Boundary terms in a cluster bound for the extended Hubbard model on the cross-linked ladder at n = 5/3

Spin-½ electrons move on an infinite one-dimensional lattice with sites A and B in each cell. Each cell's bonds, with the far end's cell offset in brackets, are of three types:
  α (legs): A–A(1), B–B(1), with t = 1, V = 3
  β (rungs): A–B, with t = 1, V = 3
  γ (diagonals): A–B(1), B–A(1), with t = −0.5, V = 1.5
Each site has five bonds.

  H = Σ_bonds [−t T_ij + V n_i n_j] + Σ_sites U d_i,

with T_ij = Σ_σ (c†_iσ c_jσ + h.c.), n_i = n_i↑ + n_i↓ and d_i = n_i↑ n_i↓. Here U = 6. There are n = 5/3 electrons per site, or 10/3 per cell, and e is the ground-state energy per site.

Take the cluster A0 B0 A1 B1 A2 B2, with sites numbered 1 to 6 in that order. Sites are named by position, so B1 is site B of cell 1. Which equalities between the means of equivalent operators raise its lower bound on e most, starting from equal weights?

Bounds are rounded outwards (lower ones down, upper ones up). Gaps and percentages come from the printed numbers.

Averaging a ground state over the lattice's symmetries keeps its energy and gives equivalent terms equal means. All sites are equivalent. So if a cluster operator h has the same total coefficient, for each type of term, as one cell of H − μ Σ n_i, then 2e − (10/3)μ = ⟨h⟩, which is at least the lowest level λ of h over all sectors of particle number and Sᶻ. Each bound has its own best μ, and a cluster's means refer to a mixture of the lowest states of h with the right density. The cluster has the bonds α 13 24 35 46, β 12 34 56, γ 14 23 36 45. Equal weights give
  h = −0.5(T_13 + T_24 + T_35 + T_46) − (1/3)(T_12 + T_34 + T_56) + 0.25(T_14 + T_23 + T_36 + T_45) + 2(d_1 + d_2 + d_3 + d_4 + d_5 + d_6) + 1.5(n_1 n_3 + n_2 n_4 + n_3 n_5 + n_4 n_6) + (n_1 n_2 + n_3 n_4 + n_5 n_6) + 0.75(n_1 n_4 + n_2 n_3 + n_3 n_6 + n_4 n_5) − μ[(1/3)(n_1 + n_2 + n_3 + n_4 + n_5 + n_6)],
and e ≥ 17.0982 at μ ≈ 36.70. The largest sector has 400 states. Some of the means that should agree are (uncertified)
  d_1 0.975, d_3 0.165;
  T_12 0.050, T_34 1.659;
  n_1 n_2 3.898, n_3 n_4 0.878;
  n_1 1.974, n_3 1.051.

Upper bounds come from trial states. Uncorrelated sites, filled at random so as to minimize just the on-site terms, have energy 62/3. A Hartree–Fock state in a tripled cell (local spins up to 0.09, hardly any net spin) gives e ≤ 19.4074. Matrix-product states of bond dimension 16, 40 and 100 give e ≤ 19.3505, 19.3418 and 19.3402. A gap is the distance from a lower bound to 19.3402, relative to the energy 62/3 − 19.3402 ≈ 1.3265 gained over the uncorrelated sites.

If operators F and G are equivalent in the lattice, a multiple of F − G may be added to h, and the best one forces ⟨F⟩ = ⟨G⟩. Below, operators are averaged over the permutations generated by (1 2)(3 4)(5 6) and (1 5)(2 6). We write Y_ij = Σ_σ (c†_iσ c_jσ + h.c.)(n_i,−σ − n_j,−σ)². For the five types of operator whose means disagree most, among simple ones on up to three orbitals, imposing just the most violated relation gives
  n_1 T_34 − n_3 T_12, with mean 3.218: e ≥ 17.3473;
  n_1 n_2 − n_3 n_4, with mean 3.020: e ≥ 19.0069;
  n_1 n_2 n_3 − n_1 n_3 n_4, with mean 2.348: e ≥ 18.8210;
  n_1 d_2 − n_3 d_4, with mean 1.870: e ≥ 18.9167;
  T_34 − T_12, with mean 1.609: e ≥ 17.3473.
Each step below makes such trials and keeps the best, reoptimizing all coefficients. An arrow is a translation, and ~ another symmetry.
step | F | G | their sites | ⟨F⟩, ⟨G⟩ before | both after | lower bound | its rise as a share of the starting gap
1 | n_1 n_2 | n_3 n_4 | A0 B0 → A1 B1 | 3.898, 0.878 | 2.724 | 19.0069 | 85%
2 | n_1 n_3 n_4 | n_1 n_2 n_3 | A0 A1 B1 ~ A0 B0 A1 | 4.336, 4.202 | 4.323 | 19.1039 | 4.3%
3 | Y_34 | Y_12 | A1 B1 → A0 B0 | 0.206, 0.107 | 0.154 | 19.1256 | 1.0%
4 | n_3 T_12 | n_1 T_34 | A1 A0 B0 ~ A0 A1 B1 | 1.178, 1.161 | 1.175 | 19.1289 | 0.1%

Steps 2, 3 and 4 bring in operators that h did not contain. Rounded to three decimals, the final certificate, at μ = 30.574, adds to h
  3.418(n_1 n_2 − n_3 n_4) + 1.547(n_1 n_3 n_4 − n_1 n_2 n_3) + 1.143(Y_34 − Y_12) + 0.583(n_3 T_12 − n_1 T_34).
With 0, 1, 2, … electrons the lowest levels are about 0.00, −10.92, −23.74, −34.00, −46.83, −51.32, −55.50, −58.73, −62.09, −62.99, −63.655, −63.651, −62.30. The proved minimum gives e ≥ [−63.6555 + 30.574 × 10/3]/2 ≥ 19.1289.

Optimizing the weights of H's terms imposes 4 relations and gives 19.1289. Whole families, with S_i the spin at i, P_ij = c†_i↑ c†_i↓ c_j↓ c_j↑ + h.c., X_ij = Σ_σ (c†_iσ c_jσ + h.c.) n_i,−σ, S_ij = ½ c†_i σ c_j + h.c. (σ being the Pauli matrices) and R_kij = c†_k↑ c†_k↓ (c_i↓ c_j↑ + c_j↓ c_i↑) + h.c., add next to nothing to that. The trials were of S_i·S_j, P_ij, X_ij, Y_ij, n_i d_j, d_i d_j, n_k T_ij, S_k·S_ij, R_kij, d_k T_ij, n_k n_i n_j, n_k S_i·S_j and d_k S_i·S_j, alone and in combination.

The gap 0.2113 of the best bound splits among the terms of H by the difference of their uncertified means:
term | coefficient per site | mean in the bound | in the best trial state | part of the gap
d_i | 6 | 0.6811 | 0.6800 | −0.007
T_ij on α bonds | −1 | 0.6566 | 0.5222 | 0.134
n_i n_j on α bonds | 3 | 2.7168 | 2.7217 | 0.015
T_ij on β bonds | −0.5 | 0.6490 | 0.6483 | 0.0004
n_i n_j on β bonds | 1.5 | 2.7194 | 2.7186 | −0.001
T_ij on γ bonds | 0.5 | −0.6391 | −0.5115 | 0.064
n_i n_j on γ bonds | 1.5 | 2.7424 | 2.7464 | 0.006

Result: 19.1289 ≤ e ≤ 19.3402, a gap of 16%. The lower bound comes from step 4, as worked above. The best mean-field energy found, 19.4074, is too high by 0.0672 to 0.2785.